Bound states of a waveguide dead end with one lead

· · A B · · · · · ·
· · · C · D · · · ·
← E F G H I J K L M
· N O P · Q · · R ·
· S T · · · · · · ·

A to T are unit squares. The arrow continues its row or column to infinity. With hard walls, bound the eigenvalues λₙ of −∇² below the continuum.

Bounds are rounded outwards (lower ones down, upper ones up). Gaps and binding energies come from the printed numbers.

The lead is 1 wide, so the continuum's edge is π² = 9.869604. Hersch's method gives each shared border its own number p, and adds p∫ψ² over that border to the energy on one side and −p∫ψ² on the other, which changes nothing in total. Each piece then separates into intervals with these Robin coefficients at their ends (∞ at walls), and λ₁ is at least the lowest piece's level. The table gives each interval's two coefficients and its ground state, with rounded constants and coordinates measured within the piece, and adds up the exact levels, each rounded down.

piece | x ends: ground state | y ends: ground state | level ≥
A | (∞, −2.7): sinh(2.67x) | (∞, ∞): sin(πy) | −7.16 + 9.86 = 2.70
B | (2.7, ∞): sin(2.41(1−x)) | (−1.9, ∞): sinh(1.80(1−y)) | 5.81 − 3.24 = 2.57
C | (∞, ∞): sin(πx) | (−2.7, 1.9): cosh(2.70(1−y) + 0.87) | 9.86 − 7.32 = 2.54
D | (∞, ∞): sin(πx) | (−2.7, ∞): sinh(2.67(1−y)) | 9.86 − 7.16 = 2.70
E | (2.73, −0.5): sin(0.699x + 0.25) | (−0.2, ∞): sin(1.43(1−y)) | 0.48 + 2.05 = 2.53
F | (0.5, 0.2): cos(0.802x − 0.56) | (−0.3, ∞): sin(1.35(1−y)) | 0.64 + 1.82 = 2.46
G | (−0.2, 2.7): sin(1.02(1−x) + 0.36) | (0, 2.7): cos(1.16y) | 1.03 + 1.35 = 2.38
H | (−2.7, 1.2): cosh(2.71(1−x) + 0.48) | (∞, ∞): sin(πy) | −7.35 + 9.86 = 2.51
I | (−1.2, 2.7): sinh(1.09(1−x) + 0.43) | (2.7, 2.7): cos(1.91y − 0.96) | −1.19 + 3.64 = 2.45
J | (−2.7, 2.7): exp(−2.7x) | (∞, ∞): sin(πy) | −7.29 + 9.86 = 2.57
K | (−2.7, 1.8): cosh(2.70(1−x) + 0.80) | (∞, ∞): sin(πy) | −7.32 + 9.86 = 2.54
L | (−1.8, 2.7): sinh(1.78(1−x) + 0.79) | (2.7, ∞): sin(2.41(1−y)) | −3.17 + 5.81 = 2.64
M | (−2.7, ∞): sinh(2.67(1−x)) | (∞, ∞): sin(πy) | −7.16 + 9.86 = 2.70
N | (∞, −0.4): sin(1.26x) | (0.7, 0.2): cos(0.889y − 0.67) | 1.59 + 0.78 = 2.37
O | (0.4, 1): cos(1.09x − 0.35) | (1.2, 0.3): cos(1.10y − 0.83) | 1.19 + 1.20 = 2.39
P | (−1, ∞): (1−x) | (∞, 0): sin(πy/2) | 2.46
Q | (∞, ∞): sin(πx) | (∞, −2.7): sinh(2.67y) | 9.86 − 7.16 = 2.70
R | (∞, ∞): sin(πx) | (∞, −2.7): sinh(2.67y) | 9.86 − 7.16 = 2.70
S | (∞, −0.4): sin(1.26x) | (∞, −0.7): sin(0.921y) | 1.59 + 0.84 = 2.43
T | (0.4, ∞): sin(1.79(1−x)) | (∞, −1.2): sinh(0.790y) | 3.20 − 0.63 = 2.57

The lead at E, with p = −2.73, has π² − 2.73² ≥ 2.41. So λ₁ ≥ 2.37.

Cutting off a lead 1.5 widths down with a Robin wall of coefficient κ leaves a tail that costs at least its threshold minus κ². So λₙ is at least the smaller of that and the cut region's n-th level, which finite elements bound by Lehmann–Goerisch. The same functions, with tails that decay at the rate κ, give upper bounds. Binding is the edge minus the upper bound.

n | κ | lower | upper | binding/edge | gap/binding
1 | 2.693 | 2.61348 | 2.61350 | 73.5% | 0.00028%
2 | 2.193 | 5.05686 | 5.05693 | 48.8% | 0.0015%
3 | 1.824 | 6.53895 | 6.53913 | 33.7% | 0.0054%
4 | 1.794 | 6.64753 | 6.64765 | 32.6% | 0.0037%
5 | 1.33 | 8.09915 | 8.09937 | 17.9% | 0.012%
6 | 1.186 | 8.46077 | 8.46102 | 14.3% | 0.018%
7 | 0.4968 | 9.62220 | 9.62260 | 2.50% | 0.16%

Neumann cuts at the arrows' tails leave level 8 at or above 10.79, so exactly seven levels lie below the edge. The maps give the trial probabilities in percent (uncertified), with the sign of ψ, or ± where both signs matter.

n = 1, with under 1% in the lead:
 · <1 <1  ·  ·  ·  ·  ·  ·
 ·  · <1  · <1  ·  ·  ·  ·
 8 18  7 <1 <1 <1 <1 <1 <1
16 35  7  · <1  ·  · <1  ·
 4  5  ·  ·  ·  ·  ·  ·  ·

n = 2, with under 1% in the lead:
  ·  <1  <1   ·   ·   ·   ·   ·   ·
  ·   ·  +2   ·  <1   ·   ·   ·   ·
 −2 +10 +32  +2  <1  <1  <1  <1  <1
−14  ±9 +11   ·  <1   ·   ·  <1   ·
−10  −8   ·   ·   ·   ·   ·   ·   ·

n = 3, with 1% in the lead:
  ·  <1  <1   ·   ·   ·   ·   ·   ·
  ·   ·  <1   ·  +5   ·   ·   ·   ·
 −8  −5  +2  +7 +46  +6  <1  <1  <1
 ±3  ±3  <1   ·  +5   ·   ·  <1   ·
 +4  +5   ·   ·   ·   ·   ·   ·   ·

n = 4, with 2% in the lead:
  ·  <1  <1   ·   ·   ·   ·   ·   ·
  ·   ·  <1   ·  +2   ·   ·   ·   ·
+23  +8  −3  +2 +21  +3  <1  <1  <1
 ±7  ±7  −3   ·  +2   ·   ·  <1   ·
 −7 −10   ·   ·   ·   ·   ·   ·   ·

n = 5, with under 1% in the lead:
  ·  <1  <1   ·   ·   ·   ·   ·   ·
  ·   ·  <1   ·  <1   ·   ·   ·   ·
 <1  <1  <1  <1  <1  +1 +12 +64  +9
 <1  <1  <1   ·  <1   ·   · +14   ·
 <1  <1   ·   ·   ·   ·   ·   ·   ·

n = 6, with 2% in the lead:
  ·  +1  +4   ·   ·   ·   ·   ·   ·
  ·   · +13   ·  <1   ·   ·   ·   ·
 +6  ±3 +26  +6  −1  <1  <1  <1  <1
 +7 −18  −6   ·  <1   ·   ·  <1   ·
 +6  ±1   ·   ·   ·   ·   ·   ·   ·

n = 7, with 2% in the lead (rounding makes the sum 101%):
  · +16 +53   ·   ·   ·   ·   ·   ·
  ·   · +17   ·  <1   ·   ·   ·   ·
 −1  ±1  −4  −1  <1  <1  <1  <1  <1
 −1  +3  ±1   ·  <1   ·   ·  <1   ·
 −1  <1   ·   ·   ·   ·   ·   ·   ·